The transverse-field Ising model on a 9-site fragment of the honeycomb lattice, at Γ = 0.5

With Pauli matrices on 9 sites, H = C − Γ Σ Xᵢ and C = Σ J ZᵢZⱼ over 9 bonds:
J = 1 on 1–2, 2–3, 2–4, 3–5, 4–7, 5–6, 5–8, 7–8, 7–9
Bound the lowest energy E₀.

Bounds are rounded outwards (lower ones down, upper ones up), and the values g(b) are rounded down before they are summed. Errors come from the printed bounds.

C is least, −9, in 2 configurations, such as {2,5,7} down. So −9 − 9×0.5 = −13.5 ≤ E₀ ≤ −9. Give each site half of its bonds' energy, of size at most ½Σ|J|. Xᵢ anticommutes with that, so E₀ ≥ −3×√(0.5² + 0.5²) − 3×√(0.5² + 1²) − 3×√(0.5² + 1.5²) ≥ −10.219.

No off-diagonal element is positive, so E₀ ≥ min Hψ/ψ over configurations, for any ψ > 0 (Barta). Take ψ = r^(C/2) with r = 0.52. If flipping site i raises C by 2bᵢ, then Hψ/ψ = Σ g(bᵢ) with g(b) = −b/2 − 0.5×0.52ᵇ, which is at least −1.571 at b = 3, −1.136 at 2, −0.76 at 1, −0.5 at 0, −0.462 at −1, −0.85 at −2, −2.056 at −3. The worst configuration at each value of C:
C | configurations | down spins of the worst | Hψ/ψ
−9 | 2 | {2,5,7} | 3g(3) + 3g(2) + 3g(1) ≥ −10.401
−7 | 6 | {1,2,5,7} | 2g(3) + 3g(2) + 3g(1) + g(−1) ≥ −9.292
−5 | 36 | {2,3,5,7} | g(3) + 2g(2) + 5g(1) + g(−2) ≥ −8.493
−3 | 92 | {2,5} | 2g(3) + g(2) + 2g(1) + 2g(0) + g(−1) + g(−3) ≥ −9.316
−1 | 120 | {1,2,5} | g(3) + g(2) + 2g(1) + 2g(0) + 2g(−1) + g(−3) ≥ −8.207
1 | 120 | {1,3,6} | g(2) + 4g(1) + g(−1) + 2g(−2) + g(−3) ≥ −8.394
3 | 92 | {2} | g(3) + g(1) + 2g(0) + 2g(−1) + g(−2) + 2g(−3) ≥ −9.217
5 | 36 | {1,2} | g(1) + 2g(0) + 3g(−1) + g(−2) + 2g(−3) ≥ −8.108
7 | 6 | {1} | g(1) + 3g(−1) + 3g(−2) + 2g(−3) ≥ −8.808
9 | 2 | {} | 3g(−1) + 3g(−2) + 3g(−3) ≥ −10.104
So Barta's bound is E₀ ≥ −10.401.

The eigenvector certifies −9.67729 ≤ E₀ ≤ −9.67728. It has mean X ≈ 0.30, and weight ≈ 0.78 on the 2 minima of C. Optimized Barta and Rayleigh bounds, with sizes counted after symmetry, and errors from that upper end relative to the 0.67728 that it gains below −9:
  log ψ ∝ C (1 parameter): −10.384 (104%) and −9.462 (32%)
  a weight per bond (2 parameters): −10.304 (93%) and −9.467 (31%)
  + ZᵢZⱼ at distance 2 (5 parameters): −9.772 (14%) and −9.615 (9.2%)
  + all ZᵢZⱼ (9 parameters): −9.727 (7.3%) and −9.652 (3.7%)
  + any function of each bᵢ (10 parameters): −9.699 (3.2%) and −9.662 (2.3%)
Minimizing ⟨H⟩ subject only to ⟨O†O⟩ ≥ 0 needs no enumeration. It gives −9.794 (17%; 30 moments) with O spanned by 1 and single Paulis, −9.794 (17%; 46 moments) with bond ZZ too and −9.6821 (0.71%; 189 moments, 0.1 s) with all bond strings.

The two simple lower bounds at other fields, each retuned:
Γ | anticommutation ≥ | r | Barta ≥ | E₀ ≤
0.25 | −9.34 | 0.4 | −9.47 | −9.17
1 | −13.01 | 0.657 | −13.12 | −11.70
3 | −28.68 | 0.8502 | −28.69 | −27.75
10 | −90.53 | 0.9514 | −90.54 | −90.22